²⁰F in Elliott's model with spin–orbit coupling and pairing: Casimir bounds

²⁰F is modelled as one proton and three neutrons in the sd shell, a finite basis of six oscillator orbitals, outside ¹⁶O. In MeV,
H = −0.05 Q·Q − Σl·s − 0.2 P,
where Q = Σ √(16π/5) r²Y₂ is Elliott's quadrupole operator within the shell (oscillator length 1), Σl·s is the spin–orbit coupling, and P is isovector pairing, which has the eigenvalue 6 on one fully coherent L = S = 0 pair. Bound the ground-state energy E.

Bounds are rounded outwards (lower ones down, upper ones up). Gaps come from the printed numbers.

E is at least the sum of the terms' separate minima, which group theory bounds. Q·Q = 4C − 3L(L + 1) ≤ 4C, with the SU(3) Casimir C = λ² + μ² + λμ + 3λ + 3μ. The orbital symmetry is a Young diagram of 4 boxes, with at most four columns (for the four spin–isospin states), the first two holding at least 3. Its greatest C comes from giving its rows to orbitals (n_z, n_x, n_y) in an extreme order, with λ = Σ(n_z − n_x) and μ = Σ(n_x − n_y). For [3 1],
3·(2,0,0) + (1,1,0) = (7, 1, 0), so (λ, μ) = (6, 1) and C = 64.
The four diagrams are:
diagram | quanta | (λ, μ) | C | −0.2 C
[3 1] | (7, 1, 0) | (6, 1) | 64 | −12.8
[2 2] | 2·(2,0,0) + 2·(1,1,0) = (6, 2, 0) | (4, 2) | 46 | −9.2
[2 1 1] | 2·(2,0,0) + (1,1,0) + (1,0,1) = (6, 1, 1) | (5, 0) | 40 | −8
[1 1 1 1] | (2,0,0) + (1,1,0) + (1,0,1) + (0,2,0) = (4, 3, 1) | (1, 2) | 16 | −3.2

Next, l·s is 1 in d5/2, 0 in s1/2 and −3/2 in d3/2. Filling in that order with protons and with neutrons, Σl·s ≤ [1·1] + [3·1] = 4. The SO(5) quasi-spin Casimir gives P = (4 − v)(26 − v)/8 + [t(t + 1) − T(T + 1)]/2, when v nucleons of isospin t are unpaired. For T ≥ 1, its greatest values are 10 at (v, t, T) = (0, 0, 2), 6 at (2, 1, 1), 5 at (2, 0, 1), 4 at (2, 1, 2) and 0 at (4, 1, 1). Together, E ≥ −12.8 − 1·4 − 0.2·10 = −18.8 MeV.

The density-matrix conditions DQG (⟨O†O⟩ ≥ 0 for O quadratic in the nucleon operators) and T1, T2 (⟨O†O + OO†⟩ ≥ 0 for cubic O), averaged over isospin with ⟨T²⟩ ≥ 2, treat the terms together. The caps Q·Q ≤ 256, Σl·s ≤ 4 and P ≤ 10 can be added to them. Gaps to the best upper bound are shares of the quadrupole energy's cap, 12.8 MeV, and the relaxations' means are uncertified.
method | bound | gap | ⟨Q·Q⟩ | ⟨Σl·s⟩ | ⟨P⟩ | time
separate minima | ≥ −18.80 | 35% | – | – | – | –
DQG | ≥ −18.25 | 31% | 287.55 | 1.85 | 10.10 | 80 ms
DQG, caps | ≥ −17.61 | 26% | 256.00 | 2.83 | 9.86 | 90 ms
DQG, T1, T2 | ≥ −17.78 | 27% | 287.87 | 1.62 | 8.82 | 0.9 s
DQG, T1, T2, caps | ≥ −17.24 | 23% | 256.00 | 2.68 | 8.81 | 0.9 s
Hartree–Fock | ≤ −12.51 | – | 201.01 | 2.17 | 1.48 | 0.2 s
diagonalization | ≤ −14.29 | – | 233.74 | 2.08 | 2.68 | 20 ms

The DQG optimum exceeds Q·Q's cap by 31.55 and P's cap by 0.1. Adding one cap alone raises its bound to −17.61 for Q·Q, and the others change nothing to these digits. With T1 and T2, the optimum exceeds Q·Q's cap by 31.87. Bounding only the mean of T² admits states of lower isospin, for which these caps needn't hold. In the best trial state, the terms fall short of their caps by 0.05·(256 − 233.74) ≈ 1.11 MeV (Q·Q), 1·(4 − 2.08) ≈ 1.92 MeV (Σl·s) and 0.2·(10 − 2.68) ≈ 1.46 MeV (P). In all, −17.24 ≤ E ≤ −14.29 MeV, with the lower bound from the row for DQG, T1, T2 and caps, whose own certificate isn't printed. Since no other term can pass its cap, the ground state has ⟨Q·Q⟩ ≥ (14.29 − 1·4 − 0.2·10)/0.05 ≥ 165.